Quenched free energy of a disordered Ising chain in a field

Ising spins ± sit on an infinite chain. A step adds a spin, with weight x if it equals the last one, times u if it is + or v if it is −. Steps are independently of type A with (u, v) = (3, 1) or B with (u, v) = (1, 3), equally likely, and x = 3 throughout. Bound γ = lim ⟨ln Z⟩/N = −βf per step.

Bounds are rounded outwards (lower ones down, upper ones up), as are the least and greatest ratios below. Gaps come from the printed numbers.

The state is the last spin, + or −. From the old state (row) to the new (column), the transfer matrices are A = [9 1; 3 3] and B = [3 3; 1 9].

By Jensen, averaging Z itself bounds γ from above: (1/2)A + (1/2)B = [6 2; 2 6] has the characteristic polynomial λ² − 12λ + 32 and top eigenvalue 8, so γ ≤ 2.0795. Multiplying each type's matrix by some c > 0 only adds ⟨ln c⟩ to γ, but can improve this annealed bound (Morita). Here that gains nothing. Such weights on runs of 2, 3 and 4 steps give 2.0723, 2.07126 and 2.071098. From below, ln Z is convex in the entries' logarithms, so each entry may be replaced by its geometric mean: [5.19615 1.73205; 1.73205 5.19615] has eigenvalue 6.9282, and γ ≥ 1.9356.

End the product of matrices with the column e = (1, 2), which doesn't change γ. A step M after the k steps W multiplies Z by a weighted mean of the ratios of WMe's components to We's, whatever came earlier. So the mean logarithms of the least and greatest ratio bound γ.
k = 0: Ae = (11, 9): 9/2 to 11; Be = (9, 19): 9 to 19/2. So (1/2) ln(9/2) + (1/2) ln 9 ≤ γ ≤ (1/2) ln 11 + (1/2) ln(19/2), or 1.850 ≤ γ ≤ 2.325.
k = 1: AAe = (108, 60): 20/3 to 108/11; ABe = (100, 84): 100/11 to 28/3; BAe = (60, 92): 92/19 to 20/3; BBe = (84, 180): 28/3 to 180/19. So (1/4) ln(20/3) + (1/4) ln(100/11) + (1/4) ln(92/19) + (1/4) ln(28/3) ≤ γ ≤ (1/4) ln(108/11) + (1/4) ln(28/3) + (1/4) ln(20/3) + (1/4) ln(180/19), or 1.978 ≤ γ ≤ 2.166.
k = 2: AAAe = (1032, 504): 42/5 to 86/9; AABe = (984, 552): 82/9 to 46/5; ABAe = (632, 456): 38/7 to 158/25; ABBe = (936, 792): 234/25 to 66/7; BAAe = (504, 648): 162/23 to 42/5; BABe = (552, 856): 46/5 to 214/23; BBAe = (456, 888): 74/15 to 38/7; BBBe = (792, 1704): 66/7 to 142/15. So 2.034 ≤ γ ≤ 2.108.
k = 3: AAAAe = (9792, 4608): 64/7 to 408/43; AAABe = (9408, 4608): 392/43 to 64/7; AABAe = (6144, 3264): 136/23 to 256/41; AABBe = (9216, 5184): 384/41 to 216/23; ABAAe = (5184, 3456): 144/19 to 648/79; ABABe = (5824, 4224): 728/79 to 176/19; ABBAe = (4992, 4032): 56/11 to 16/3; ABBBe = (8832, 7488): 368/39 to 104/11; BAAAe = (4608, 5568): 232/27 to 64/7; BAABe = (4608, 5952): 64/7 to 248/27; BABAe = (3264, 4736): 592/107 to 136/23; BABBe = (5184, 8064): 216/23 to 9.421; BBAAe = (3456, 6336): 264/37 to 144/19; BBABe = (4224, 8256): 176/19 to 344/37; BBBAe = (4032, 8448): 352/71 to 56/11; BBBBe = (7488, 16128): 104/11 to 672/71. The unrounded ratios give 2.056 ≤ γ ≤ 2.086.

Gaps are relative to the plain annealed bound's excess over the last row's midpoint, 0.0084.
k | sequences | γ ≥ | γ ≤ | gap | time
3 | 16 | 2.056 | 2.086 | 357% | <0.01 s
4 | 32 | 2.065 | 2.077 | 143% | <0.01 s
5 | 64 | 2.0688 | 2.0733 | 54% | <0.01 s
6 | 128 | 2.0702 | 2.0720 | 21% | <0.01 s
7 | 256 | 2.07073 | 2.07141 | 8.1% | <0.01 s
8 | 512 | 2.07093 | 2.07120 | 3.2% | <0.01 s
10 | 2,048 | 2.071048 | 2.071089 | 0.49% | 0.01 s
12 | 8,192 | 2.0710653 | 2.0710715 | 0.074% | 0.05 s
14 | 32,768 | 2.07106790 | 2.07106885 | 0.011% | 0.1 s

The periodic chain AB = [28 36; 12 36] grows at 1.9867 per step, below γ. Long pure stretches, with eigenvalues 6 + 2√3 and 6 + 2√3, give 2.2475, above γ.